Bazley's bounds for two charged anyons with statistics parameter 2/3 in a trap

Two anyons in a plane gain the phase exp(iπα), α = 2/3, on exchange, and their wavefunction vanishes at contact. They have H = ½(p₁² + p₂² + r₁² + r₂²) + V in oscillator units, with V = 8/r at distance r. E is the lowest level with relative angular momentum α and an unexcited centre of mass.

Bounds are rounded outwards (lower ones down, upper ones up). Gaps and other percentages come from the printed numbers.

Write the state as f(r) times the free r^(2/3) exp(−r²/4). On f, H = 8/3 + K + V, and means ⟨…⟩ have the weight r^(7/3) exp(−r²/2). Here Krᵏ = k rᵏ − k(k + 4/3) rᵏ⁻², so Kr² = −20/3 + 2r² and Kr⁴ = −(64/3)r² + 4r⁴. ⟨Krᵏ⟩ = 0 and ⟨r⟩ = μ = √2 Γ(13/6)/Γ(5/3) ≈ 1.695560 give ⟨r⁻¹⟩ = (3/7)μ, ⟨r²⟩ = 10/3, ⟨r³⟩ = (13/3)μ, ⟨r⁴⟩ = 160/9, ⟨r⁵⟩ = (247/9)μ, ⟨r⁶⟩ = 3520/27, ⟨r⁷⟩ = (6175/27)μ, ⟨r⁸⟩ = 98560/81 and ⟨r⁹⟩ = (191425/81)μ.

K has eigenfunctions f₀ = 1, f₁ = 1 − (3/10)r² and f₂ = 1 − (3/5)r² + (9/160)r⁴, at 0, 2 and 4, and ⟨f₁²⟩ = ⟨1 − (3/5)r² + (9/100)r⁴⟩ = 1 − 2 + 8/5 = 3/5 and ⟨f₂²⟩ = ⟨1 − (6/5)r² + (189/400)r⁴ − (27/400)r⁶ + (81/25600)r⁸⟩ = 1 − 4 + 42/5 − 44/5 + 77/20 = 9/20. If P projects on the first n, Schwarz's inequality gives Bazley's V ≥ P(PV⁻¹P)⁻¹P. K plus this smaller operator is an n × n matrix with all other levels untouched, so its levels are lower bounds. V⁻¹ = r/8 needs
⟨f₀|r|f₀⟩ = ⟨r⟩ = μ
⟨f₀|r|f₁⟩ = ⟨r − (3/10)r³⟩ = μ − (13/10)μ = −(3/10)μ
⟨f₁|r|f₁⟩ = ⟨r − (3/5)r³ + (9/100)r⁵⟩ = μ − (13/5)μ + (247/100)μ = (87/100)μ
⟨f₀|r|f₂⟩ = ⟨r − (3/5)r³ + (9/160)r⁵⟩ = μ − (13/5)μ + (247/160)μ = −(9/160)μ
⟨f₁|r|f₂⟩ = ⟨r − (9/10)r³ + (189/800)r⁵ − (27/1600)r⁷⟩ = μ − (39/10)μ + (5187/800)μ − (247/64)μ = −(441/1600)μ
⟨f₂|r|f₂⟩ = ⟨r − (6/5)r³ + (189/400)r⁵ − (27/400)r⁷ + (81/25600)r⁹⟩ = μ − (26/5)μ + (5187/400)μ − (247/16)μ + (7657/1024)μ = (20673/25600)μ.
Normalized, V⁻¹ ≈ [[0.2119, −0.08209, −0.01777], [−0.08209, 0.3073, −0.1124], [−0.01777, −0.1124, 0.3803]], which is inverted before rounding.
n = 1 gives the level 8/(μ) ≈ 4.718, but f₁ stays at 2, so only E − 8/3 ≥ 2.
For n = 2, inverting and adding K gives [[5.263, 1.406], [1.406, 5.629]], with lowest eigenvalue 5.446 − √(0.183² + 1.406²) ≈ 4.028, but f₂ stays at 4, so only E − 8/3 ≥ 4.
For n = 3, inverting and adding K gives [[5.4560, 1.7386, 0.7688], [1.7386, 6.2024, 1.3234], [0.7688, 1.3234, 7.0563]], with lowest eigenvalue 4.028 < 6, so E − 8/3 ≥ 4.028.

From above, ⟨1/r − (3/10)r⟩ = (3/7)μ − (3/10)μ = (9/70)μ and ⟨1/r − (3/5)r + (9/100)r³⟩ = (3/7)μ − (3/5)μ + (39/100)μ = (153/700)μ give the Ritz matrix [[5.8133, 2.2515], [2.2515, 6.9413]], with lowest eigenvalue 6.3773 − √(0.564² + 2.2515²) ≈ 4.056. Here are the bounds on E − 8/3, with gaps relative to V's shift of this level, about 4.03.
n | lower | upper | gap
1 | 2.000 | 5.814 | 95%
2 | 4.000 | 4.057 | 1.4%
4 | 4.02822 | 4.02837 | 0.0037%
8 | 4.02822 | 4.02835 | 0.0032%
16 | 4.028254 | 4.028310 | 0.0014%
32 | 4.028272 | 4.028297 | 0.00062%
The last step divides the gap by 0.0014/0.00062 ≈ 2.3 ≈ 2^1.2, and 73% of the rest is the lower bound's, measured from the middle of the final enclosure. Even functions miss the cusp f′(0)/f(0) = 24/7. Inner projections and Rayleigh–Ritz on 6 powers of r, odd ones included (20 ms), give 4.02829034418 ≤ E − 8/3 ≤ 4.02829034419. Altogether 6.69495701084 ≤ E ≤ 6.69495701086.